Boundary terms in a cluster bound for the Hubbard model with correlated hopping on the Union Jack lattice at n = 1

Spin-½ electrons move on an infinite two-dimensional lattice with sites A and B in each cell. Each cell's bonds, with the far end's cell offset in brackets, are of two types:
  α (half-diagonals): A–B, B–A(1,0), B–A(0,1), B–A(1,1), with t = 1, κ = 0.4
  β (sides): A–A(1,0), A–A(0,1), with t = 0.25, κ = 0.1
Coordination numbers are 8 for A, and 4 for B.

  H = Σ_bonds [−t T_ij + κ(X_ij + X_ji)] + Σ_sites U d_i,

with T_ij = Σ_σ (c†_iσ c_jσ + h.c.), n_i = n_i↑ + n_i↓, d_i = n_i↑ n_i↓ and X_ij = Σ_σ (c†_iσ c_jσ + h.c.) n_i,−σ. Here U = 3. There is n = 1 electron per site, and e is the ground-state energy per site.

Take the cluster A00 B00 A01 B01 A10 A11, with sites numbered 1 to 6 in that order. Sites are named by position, so B10 is site B of cell (1,0). Which equalities between the means of equivalent operators raise its lower bound on e most, once the weights of H's own terms are optimized?

Bounds are rounded outwards (lower ones down, upper ones up). Gaps and percentages come from the printed numbers.

Averaging a ground state over the lattice's symmetries keeps its energy and gives equivalent terms equal means. So if a cluster operator h has the same total coefficient, for each type of term, as one cell of H − μ Σ n_i, then 2e − 2μ = ⟨h⟩, which is at least the lowest level λ of h over all sectors of particle number and Sᶻ. Each bound has its own best μ, and a cluster's means refer to a mixture of the lowest states of h with the right density. The cluster has the bonds α 12 23 25 26 34 46, β 13 15 36 56. Equal weights give
  h = −(2/3)(T_12 + T_23 + T_25 + T_26 + T_34 + T_46) − 0.125(T_13 + T_15 + T_36 + T_56) + 0.75(d_1 + d_3 + d_5 + d_6) + 1.5(d_2 + d_4) + (4/15)(X_12 + X_21 + X_23 + X_25 + X_26 + X_32 + X_34 + X_43 + X_46 + X_52 + X_62 + X_64) + 0.05(X_13 + X_15 + X_31 + X_36 + X_51 + X_56 + X_63 + X_65) − μ[0.25(n_1 + n_3 + n_5 + n_6) + 0.5(n_2 + n_4)],
and e ≥ −0.7642 at μ ≈ 2.54. The largest sector has 400 states. Some of the means that should agree are (uncertified)
  d_1 0.161, d_3 0.119;
  d_2 0.126, d_4 0.193;
  T_12 1.133, T_23 0.563, T_34 1.143;
  X_12 0.581, X_32 0.222, X_34 0.536;
  X_21 0.514, X_23 0.226, X_43 0.636;
  T_13 0.725, T_15 −0.038, T_36 0.028;
  X_13 0.404, X_15 0.055, X_31 0.356, X_36 0.108;
  n_1 1.050, n_3 0.950;
  n_2 0.923, n_4 1.077.
The optimized weights, at μ = 2.95, round to
  h = −0.98(T_12 + T_25)/2 − 2.06(T_23 + T_26)/2 − 0.96(T_34 + T_46)/2 + 0.05(T_13 + T_56)/2 − 0.08 T_15 − 0.47 T_36 + 0.19(X_12 + X_52)/2 + 0.85(X_32 + X_62)/2 + 0.56(X_34 + X_64)/2 + 0.65(X_21 + X_25)/2 + 0.9(X_23 + X_26)/2 + 0.05(X_43 + X_46)/2 − 0.09(X_13 + X_56)/2 + 0.02(X_15 + X_51)/2 − 0.08(X_31 + X_65)/2 + 0.55(X_36 + X_63)/2 + 0.36(d_1 + d_5)/2 + 2.64(d_3 + d_6)/2 + 2.69 d_2 + 0.31 d_4 − 0.39(n_1 + n_5)/2 − 2.56(n_3 + n_6)/2 − 2.66 n_2 − 0.29 n_4.
With 0, 1, 2, … electrons the lowest levels are about 0.00, −3.86, −6.09, −6.72, −7.156, −7.186, −7.181, −7.178, −7.10, −7.00, −6.90, −6.21, −5.80. The proved minimum gives e ≥ [−7.1858 + 2.95 × 2]/2 = −0.6429. A separate certificate, not shown, has less rounded coefficients, and its own minimum over all particle numbers gives −0.6398.

Upper bounds come from trial states. Uncorrelated sites, filled at random so as to minimize just the on-site terms, have energy 0. A Hartree–Fock state (local spins up to 0.39, hardly any net spin) gives e ≤ −0.3981. Separate strips holding 7/9 of the bonds, in matrix-product states of bond dimension 120, give e ≤ −0.3858. A gap is the distance from a lower bound to −0.3981, relative to the energy 0.3981 gained over the uncorrelated sites.

If operators F and G are equivalent in the lattice, a multiple of F − G may be added to h, and the best one forces ⟨F⟩ = ⟨G⟩. Below, operators are averaged over the permutations generated by (1 5)(3 6). We write S_i for the spin at i, Y_ij = Σ_σ (c†_iσ c_jσ + h.c.)(n_i,−σ − n_j,−σ)², S_ij = ½ c†_i σ c_j + h.c. (σ being the Pauli matrices) and R_kij = c†_k↑ c†_k↓ (c_i↓ c_j↑ + c_j↓ c_i↑) + h.c. For the five types of operator whose means disagree most, among simple ones on up to three orbitals, imposing just the most violated relation gives
  S_4·S_36 − S_2·S_15, with mean 0.175: e ≥ −0.6332;
  Y_34 − Y_12, with mean 0.090: e ≥ −0.6354;
  S_3·S_15 − S_1·S_36, with mean 0.059: e ≥ −0.6375;
  n_1 n_2 n_3 − n_1 n_2 n_5, with mean 0.053: e ≥ −0.6386;
  n_1 n_3 − n_1 n_5, with mean 0.052: e ≥ −0.6384.
Each step below makes such trials and keeps the best, reoptimizing all coefficients. An arrow is a translation, and ~ another symmetry.
step | F | G | their sites | ⟨F⟩, ⟨G⟩ before | both after | lower bound | its rise as a share of the starting gap
1 | S_4·S_36 | S_2·S_15 | B01 A01 A11 → B00 A00 A10 | −0.067, −0.242 | −0.167 | −0.6332 | 2.7%
2 | S_1·S_23 | S_3·S_46 | A00 B00 A01 ~ A01 B01 A11 | −0.018, −0.064 | −0.048 | −0.6306 | 1.1%
3 | S_1·S_25 | S_3·S_26 | A00 B00 A10 ~ A01 B00 A11 | −0.019, −0.054 | −0.035 | −0.6280 | 1.1%
4 | n_3 T_56 | n_3 T_15 | A01 A10 A11 ~ A01 A00 A10 | 0.140, 0.063 | 0.126 | −0.6262 | 0.7%
5 | R_356 | R_315 | A01 A10 A11 ~ A01 A00 A10 | −0.002, −0.061 | −0.011 | −0.6257 | 0.2%
6 | Y_34 | Y_23 | A01 B01 ~ B00 A01 | 0.621, 0.598 | 0.606 | −0.6253 | 0.2%
7 | n_2 T_36 | n_2 T_13 | B00 A01 A11 ~ B00 A00 A01 | −0.022, −0.046 | −0.072 | −0.6249 | 0.2%
8 | Y_36 | Y_13 | A01 A11 ~ A00 A01 | 0.062, 0.032 | 0.080 | −0.6245 | 0.2%
9 | n_3 S_1·S_5 | n_3 S_5·S_6 | A01 A00 A10 ~ A01 A10 A11 | 0.080, 0.041 | 0.066 | −0.6241 | 0.2%

At step 3 the largest mismatch, 0.077 between n_3 T_56 and n_3 T_15, would have gained 0.0013, against 0.0026 for the one kept.

Optimizing the weights of H's terms imposes 15 relations and gives −0.6398. Whole families, with P_ij = c†_i↑ c†_i↓ c_j↓ c_j↑ + h.c., add to that:
family | more relations | lower bound | share of that gap closed
+ S_k·S_ij | 13 | −0.6262 | 5.6%
+ Y_ij | 4 | −0.6348 | 2.1%
+ n_k S_i·S_j | 13 | −0.6352 | 1.9%
+ S_i·S_j | 4 | −0.6359 | 1.6%
+ d_k S_i·S_j | 13 | −0.6363 | 1.4%
+ R_kij | 13 | −0.6364 | 1.4%
+ n_k T_ij | 13 | −0.6374 | 1.0%
+ d_k T_ij | 13 | −0.6378 | 0.8%
+ n_k n_i n_j | 4 | −0.6378 | 0.8%
+ n_i n_j | 4 | −0.6379 | 0.8%
+ n_i d_j | 9 | −0.6383 | 0.6%
+ P_ij | 4 | −0.6384 | 0.6%
+ X_ij | 2 | −0.6397 | 0.04%
+ the families on up to two orbitals together | 31 | −0.6299 | 4.1%
+ the families on up to three orbitals together | 113 | −0.6178 | 9.1%
The first eight families' largest mismatches at the optimized weights are S_4·S_36 −0.067 against S_2·S_15 −0.242; Y_34 0.679 against Y_12 0.589; n_3 S_1·S_2 −0.174 against n_3 S_4·S_6 −0.223; S_1·S_2 −0.177 against S_3·S_4 −0.224; d_1 S_2·S_3 −0.005 against d_3 S_4·S_6 −0.019; R_213 0.148 against R_215 0.121; n_3 T_56 0.095 against n_3 T_15 0.048; d_1 T_25 0.093 against d_1 T_23 0.067.
The family d_i d_j, with four relations, gains next to nothing alone and has no row. The last row took 13 s from a warm start, and the nine chosen relations reach 71% of its gain over their starting point.

The gap 0.2197 of the best bound splits among the terms of H by the difference of their uncertified means:
term | coefficient per site | mean in the bound | in the best trial state | part of the gap
d_i on A | 1.5 | 0.1249 | 0.1045 | −0.0306
d_i on B | 1.5 | 0.1544 | 0.0944 | −0.0900
T_ij on α bonds | −2 | 0.8582 | 0.5877 | 0.5410
X_ij on α bonds with i on A | 0.8 | 0.4144 | 0.3012 | −0.0906
X_ij on α bonds with i on B | 0.8 | 0.4362 | 0.2865 | −0.1198
T_ij on β bonds | −0.25 | 0.0641 | 0.0246 | 0.0099
X_ij on β bonds | 0.2 | 0.0756 | 0.0743 | −0.0003
These approximate parts add up to 0.2196.

Result: −0.6178 ≤ e ≤ −0.3981, a gap of 55%. The lower bound comes from adding the families on up to three orbitals together, by a separate certificate that is not shown.